Extinction rate of a population with threshold infection, gap filling and triplet annihilation

Each site of an infinite chain is empty (0) or holds a particle (1). Strings of adjacent sites change as follows:
1 → 0 at rate 1
100 → 110, 001 → 011 and 101 → 111 at rate 0.25 each
101 → 111 at rate 0.5
111 → 000 at rate 0.75
Bound the gap α above the empty state: the supremum of the rates at which the mean particle number decays exponentially from every finite start.

Bounds are rounded outwards (lower ones down, upper ones up). Percentages come from the printed bounds.

Let [w] count the occurrences of a pattern w, with * for any site, and let a prime denote the expected rate of change. Empty sites can be eliminated, as in [10] = [1] − [11]. Then
[1]′ = −0.5[1] − 0.5[11] + 0.25[1*1] − 2.5[111]
[11]′ = 0.5[1] − 2.5[11] + [1*1] − 2.5[111] − 1.5[1111]
[1*1]′ = 0.5[11] − 2[1*1] − 1.25[111] + 0.5[1**1] − 2[1111] − 0.75[1*111] − 0.75[111*1]
[111]′ = 0.5[11] + 0.75[1*1] − 5[111] + 0.5[1*11] + 0.5[11*1] − 2.5[1111] − 1.5[11111]

Lower bounds. These equations need not close. It is enough to find a combination F, at least a multiple of the particle number, with F′ ≤ −γF in every finite configuration; then α ≥ γ.
- F = [1] has F′ = −0.5[1] − 0.5[11] + 0.25[1*1] − 2.5[111]. On the configurations 1, 11, 101, 111, 1001, 1011, 1101, 1111, −F′/F is 0.50, 0.75, 0.38, 1.58, 0.50, 0.58, 0.58, 2.00. In general −F′ − 0.25F = 0.75[11] + 0.25[001] + 2.25[111] ≥ 0, so α ≥ 0.25.
- F = 15[1] − 4[11] = 11[1] + 4[01] has F′ = −9.5[1] + 2.5[11] − 0.25[1*1] − 27.5[111] + 6[1111]. On the configurations 1, 11, 101, 111, 1001, 1011, 1101, 1111, −F′/F is 0.63, 0.63, 0.64, 1.39, 0.63, 0.64, 0.64, 1.67. In general −F′ − 0.63F = 0.05[1] + 0.02[11] + 0.25[101] + 21.75[111] + 6[0111] ≥ 0, so α ≥ 0.63.
- F = 30[1] − 10[11] − 3[1*1] − 3[111] = 14[1] + 13[01] + 3[001] + 6[011] has F′ = −20[1] + 7[11] + 1.25[1*1] − 31.25[111] − 1.5[1**1] − 1.5[1*11] − 1.5[11*1] + 28.5[1111] + 2.25[1*111] + 2.25[111*1] + 4.5[11111]. On the configurations 1, 11, 101, 111, 1001, 1011, 1101, 1111, −F′/F is 0.67, 0.66, 0.68, 1.19, 0.69, 0.71, 0.71, 1.22. In general −F′ − 0.66F = 0.93[101] + 0.76[111] + 0.2[0010] + 30.75[0111] + 1.5[1001] + 2.8[1011] + 0.75[1101] + 2.25[00111] + 2.25[01101] + 9[01111] ≥ 0, so α ≥ 0.66.

Upper bounds. Ending the process once its particles span more than 3 sites only speeds the decay. The shapes 1, 11, 101, 111 then have the generator G = [[−1.5,0.5,0,0], [2,−2.5,0,0.5], [2,0,−3.25,0.75], [0,2,1,−4.25]]. The vector f = (39, 58, 45, 46) has −Gf = (29.5, 44, 33.75, 34.5) ≤ 0.759f, so α ≤ 0.759. Widths 2, 4, 6, 9, 12 with f optimized give 0.882, 0.723, 0.7107, 0.709495, 0.709463 (the last in 4 s).

An F with F′ ≥ −γF likewise gives α ≤ γ. Linear programs over the patterns up to each length, verified in integers, give:
length | α ≥ | α ≤ | seconds
1 | 0.250 | 3.25 | 0.2
2 | 0.633 | 1.17 | 0.2
3 | 0.664 | 0.872 | 0.2
4 | 0.7058 | 0.743 | 0.2
5 | 0.70896 | 0.7180 | 0.3
6 | 0.709410 | 0.7119 | 0.7
8 | 0.709450 | 0.70966 | 20

So 0.709450 ≤ α ≤ 0.709463, a width of 0.0018% of the upper bound. Counts of single sites reach 35% of the upper bound.